Closed-form bounds for an acyclic C₁₀H₁₂ non-Kekulé diradical in the Hubbard model

The molecule is C₁₀H₁₂, with the SMILES [CH2]C(=C)C(=C)C=C([CH2])C=C. Its 10 carbons, numbered in that order, have one π orbital each, and the nine bonds are 1–2–3, 4–5, 6–7–8, 9–10, 2–4, 4–6 and 7–9. The Hamiltonian is H = −t Σ hᵢⱼ + U Σ nᵢ↑nᵢ↓, where hᵢⱼ = Σσ (c†ᵢσ cⱼσ + h.c.) hops along a bond. Here t = 1 and U = 6, so energies are in units of t.

We bracket E₀, the lowest energy of this finite lattice model with 10 π electrons, from the bond graph and its spectrum. Working figures are rounded, while bounds come from interval arithmetic.

Bounds are rounded outwards (lower ones down, upper ones up), and working figures to the nearest. Gaps and percentages come from the printed bounds, and a percentage after “at least” is rounded down.

The graph is bipartite, with the five atoms 1, 3, 4, 7 and 10 on one sublattice and five on the other, so by Lieb's theorem the ground state has spin 0. Its adjacency matrix A has two zero eigenvalues, and the others are ±x, where y = x² solves y⁴ − 9y³ + 25y² − 23y + 6 = 0. So x = 2.136, 1.732, 1 and 0.662. Dropping the repulsion gives E₀ ≥ −2Σx ≥ −11.060.

At half filling the repulsion equals 3Σ(nᵢ − 1)². Give each atom all of its repulsion and half of each hop. Its d neighbours act as one orbital with hopping √d/2, so that star's lowest energy is 1.5 − √(2.25 + d). With five of degree 1, two of degree 2 and three of degree 3, E₀ ≥ −5×0.3028 − 2×0.5616 − 3×0.7913 = −5.0111.

Langer and Mattis's bound splits H − 15 by spin, into two copies of Tσ + 1.5Σsᵢ(nᵢσ − ½), where Tσ is one spin's hopping and sᵢ = 2nᵢ,−σ − 1 = ±1 is conserved. With s the diagonal matrix of those signs, each is at least −½tr√(A² + 2.25 − 1.5(As + sA)). Changing sign on one sublattice reverses only the last term, so by concavity it can be dropped:
E₀ ≥ 15 − tr√(A² + 2.25) ≈ 15 − 2(2.610 + 2.291 + 1.803 + 1.640) − 2×1.5 = −4.688, and the certified bound is E₀ ≥ −4.688.

For upper bounds, let the two spins fill the negative levels of −A with opposite staggered potentials ±Δ. At Δ = 2.7, with ω = √(x² + Δ²), each eigenvalue ±x contributes −x²/ω to the hopping energy and Δ/ω to the total staggered moment.

x | eigenvalues | ω | x²/ω | Δ/ω
2.136 | 2 | 3.443 | 1.325 | 0.784
1.732 | 2 | 3.208 | 0.935 | 0.842
1.000 | 2 | 2.879 | 0.347 | 0.938
0.662 | 2 | 2.780 | 0.158 | 0.971
0.000 | 2 | 2.700 | 0.000 | 1.000

The hopping energy is −5.530, and the moment per atom is m = 0.9070. Each atom's double occupancy is (1 − mᵢ²)/4, and uneven moments only lower the total, so this spin-density wave's repulsion is at most 15(1 − m²) ≈ 2.660, and E₀ ≤ −2.870. A self-consistent unrestricted determinant reaches −2.898, with |n↑ − n↓| = 0.95 (1, 3, 5, 8), 0.94 (10), 0.90 (6), 0.89 (9) and 0.84 (2, 4, 7) on the atoms in brackets.

A product of singlets puts the two-electron ground state on 2–3, 4–6, 7–8 and 9–10 (3 − √13 = −0.6056 each), and leaves one electron on each of atoms 1 and 5. The other five bonds average to zero, so E₀ ≤ −2.422.

With the unrestricted determinant, −4.688 ≤ E₀ ≤ −2.898, a gap of 62% of that state's binding energy from separate atoms. A Lanczos vector over 63,504 determinants reaches −3.740, so at least 47% of that gap is on the upper side. Redoing the closed-form constructions at other U gives:

U | E₀ ≥ | ≤ spin-density wave | ≤ product of singlets | gap to the best of these
0.5 | −10.116 | −9.870 | −7.062 | 2.5%
1 | −9.278 | −8.709 | −6.246 | 6.5%
2 | −7.889 | −6.638 | −4.944 | 19%
4 | −5.944 | −4.090 | −3.313 | 45%
8 | −3.830 | −2.193 | −1.888 | 75%
16 | −2.142 | −1.117 | −0.984 | 92%